Ground-state bootstrap of a triangle of quartic oscillators with a tail

On the whole of ℝ⁴, with ħ = 1, H = 0.5p_x² + 0.5p_y² + 0.125p_z² + 0.5p_w² + V and
  V = 0.5(x⁴ + y⁴ + z⁴ + w⁴) + [(x² − y²)² + (x² − z²)² + (y² − z²)² + (z² − w²)²].
Bound the ground energy E₀ on both sides.

Bounds, including derived ones, are rounded outwards (lower ones down, upper ones up). Widths and growth factors come from the printed numbers, and keep two significant digits.

Expanded, V = 2.5x⁴ − 2x²y² − 2x²z² + 2.5y⁴ − 2y²z² + 3.5z⁴ − 2z²w² + 1.5w⁴. The ground state is invariant under w → −w, z → −z, y → −y, x → −x and (x, y) → (y, x). The partial derivatives of V are
  V_x = 10x³ − 4xy² − 4xz²
  V_y = −4x²y + 10y³ − 4yz²
  V_z = −4x²z − 4y²z + 14z³ − 4zw²
  V_w = −4z²w + 6w³
Stationarity, ⟨[H, O]⟩ = 0, gives
  O = xp_x: ⟨p_x²⟩ = 10⟨x⁴⟩ − 4⟨x²y²⟩ − 4⟨x²z²⟩
  O = zp_z: ⟨p_z²⟩ = −16⟨x²z²⟩ − 16⟨y²z²⟩ + 56⟨z⁴⟩ − 16⟨z²w²⟩
  O = wp_w: ⟨p_w²⟩ = −4⟨z²w²⟩ + 6⟨w⁴⟩
So E₀ = ⟨ε⟩, with ε = 7.5x⁴ − 6x²y² − 6x²z² + 7.5y⁴ − 6y²z² + 10.5z⁴ − 6z²w² + 4.5w⁴.

Every state has ⟨O†O⟩ ≥ 0, and the ground state also has ⟨O†[H, O]⟩ ≥ 0, as O cannot lower its energy. For O = ∂_x + W, with a polynomial W, these are ⟨P⟩ ≥ 0 and ⟨N⟩ ≥ 0, where
  P = xV_x + W² − W_x, N = ½V_xx − 2WV_x + 0.5W_x² + 0.5W_y² + 0.125W_z² + 0.5W_w², and likewise in the other variables, with their own ⟨p²⟩ from above as the first term of P.

From below:
  O = ∂_x + 1.1x: P₁ = 10x⁴ − 4x²y² − 4x²z² + 1.21x² − 1.1
  O = ∂_y + 1.1y: P₂ = −4x²y² + 10y⁴ − 4y²z² + 1.21y² − 1.1
  O = ∂_z + 1.2z: P₃ = −16x²z² − 16y²z² + 56z⁴ − 16z²w² + 1.44z² − 1.2
  O = ∂_w + 1.1w: P₄ = −4z²w² + 6w⁴ + 1.21w² − 1.1
  ε − 0.5P₁ − 0.5P₂ − 0.125P₃ − 0.5P₄ = 2.5x⁴ − 2x²y² − 2x²z² + 2.5y⁴ − 2y²z² + 3.5z⁴ − 2z²w² + 1.5w⁴ − 0.605x² − 0.605y² − 0.18z² − 0.605w² + 1.8
This equals 1.24 + vᵀGv, where the positive pivots of G's Gaussian elimination show that it is a sum of squares:
  v = (w², z², y², x², 1), G = [1.5, −1, 0, 0, −0.3025; −1, 3.5, −1, −1, −0.09; 0, −1, 2.5, −1, −0.3025; 0, −1, −1, 2.5, −0.3025; −0.3025, −0.09, −0.3025, −0.3025, 0.56], pivots ≈ 1.5, 2.8, 2.1, 1.3, 0.055
Hence E₀ ≥ 1.24.

From above:
  O = ∂_x + 4.8x: N₅ = −96x⁴ + 38.4x²y² + 38.4x²z² + 15x² − 2y² − 2z² + 11.52
  O = ∂_y + 4.8y: N₆ = 38.4x²y² − 96y⁴ + 38.4y²z² − 2x² + 15y² − 2z² + 11.52
  O = ∂_z + 11z: N₇ = 88x²z² + 88y²z² − 308z⁴ + 88z²w² − 2x² − 2y² + 21z² − 2w² + 15.125
  O = ∂_w + 3.7w: N₈ = 29.6z²w² − 44.4w⁴ − 2z² + 9w² + 6.845
  −ε − 0.11N₅ − 0.11N₆ − 0.045N₇ − 0.14N₈ = 3.06x⁴ − 2.448x²y² − 2.184x²z² + 3.06y⁴ − 2.184y²z² + 3.36z⁴ − 2.104z²w² + 1.716w⁴ − 1.34x² − 1.34y² − 0.225z² − 1.17w² − 4.173325
This equals −6.1 + vᵀGv:
  v = (w², z², y², x², 1), G = [1.716, −1.052, 0, 0, −0.585; −1.052, 3.36, −1.092, −1.092, −0.1125; 0, −1.092, 3.06, −1.224, −0.67; 0, −1.092, −1.224, 3.06, −0.67; −0.585, −0.1125, −0.67, −0.67, 1.926675], pivots ≈ 1.7, 2.7, 2.6, 1.6, 0.10
Hence E₀ ≤ 6.1.

Give weight 1 to x, y, z and w and weight 2 to each momentum. Both conditions, for all O up to a total weight, and stationarity, for products of two such O, form a semidefinite program in the moments. Its least and greatest ⟨H⟩ bound E₀, and its duals are checked exactly. The width between the bounds is relative to the zero-point energy, E₀ − min V ≈ 2.68.

constraints | free moments | lower | upper | width | seconds
⟨V⟩ with position moments only | 10 | 0 | none | — | 0.08
weight 2, without ⟨O†[H, O]⟩ ≥ 0 | 10 | 1.29 | none | — | 0.1
weight 2 (19 operators) | 10 | 1.29 | 5.96 | 1.7 | 0.2
weight 3 (55 operators) | 27 | 2.653 | 2.94 | 0.11 | 0.6
weight 4 (140 operators) | 60 | 2.67622 | 2.687 | 0.0040 | 2
weight 5 (316 operators) | 127 | 2.676730 | 2.67686 | 4.9×10⁻⁵ | 7
weight 6 (660 operators) | 245 | 2.67674144 | 2.67674244 | 3.7×10⁻⁷ | 100

Trial states give E₀ ≤ 2.689 (Hartree product) and E₀ ≤ 2.6767440 (15 oscillator states a variable). The bootstrap's upper bound passes the first at weight 4.

With constraints left out at weight 4, each bound's distance from the opposite end of the best interval, [2.67674144, 2.67674244], grows by the factor in brackets:

restriction | lower | upper
no product of two momenta | 2.6740 (×5.2) | 2.693 (×1.6)
no O above weight 2 mixes variables | 2.57 (×200) | 3.01 (×32)
⟨O†O⟩ only to weight 3 | 2.656 (×40) | 2.80 (×12)
no O of weight 4 acts on x or y | 2.663 (×26) | 2.85 (×17)
no O of weight 4 acts on w | 2.6721 (×8.9) | 2.745 (×6.7)

The same constraints bound other means. The further columns are uncertified.

mean of | certified at weight 4 | a loose optimum at weight 2, without ⟨O†[H, O]⟩ ≥ 0 | Hartree product state
x² | [0.2371, 0.2396] | 0.4727 | 0.24
z² | [0.1604, 0.1655] | 0.43 | 0.16
w² | [0.2670, 0.2691] | 0.47 | 0.27
x²y² | [0.0600, 0.0619] | 0.22 | 0.056
z²w² | [0.0459, 0.0483] | 0.20 | 0.043
y²w² | [0.0634, 0.0653] | 0.22 | 0.063
x⁴ | [0.1497, 0.1513] | 0.2235 | 0.15
p_x² | [1.0930, 1.0974] | 0.53 | 1.10

The loose optimum has ⟨x⁴⟩/⟨x²⟩² = 1.00, as if |x| took a single value, while the true ratio is in [2.607, 2.692]. The covariance of x² and y² is in [0.0025, 0.0057], so they are correlated. The variance of x is at least 0.237, so the dipole sum rule makes its polarizability at least 4 × 0.237² ≥ 0.224.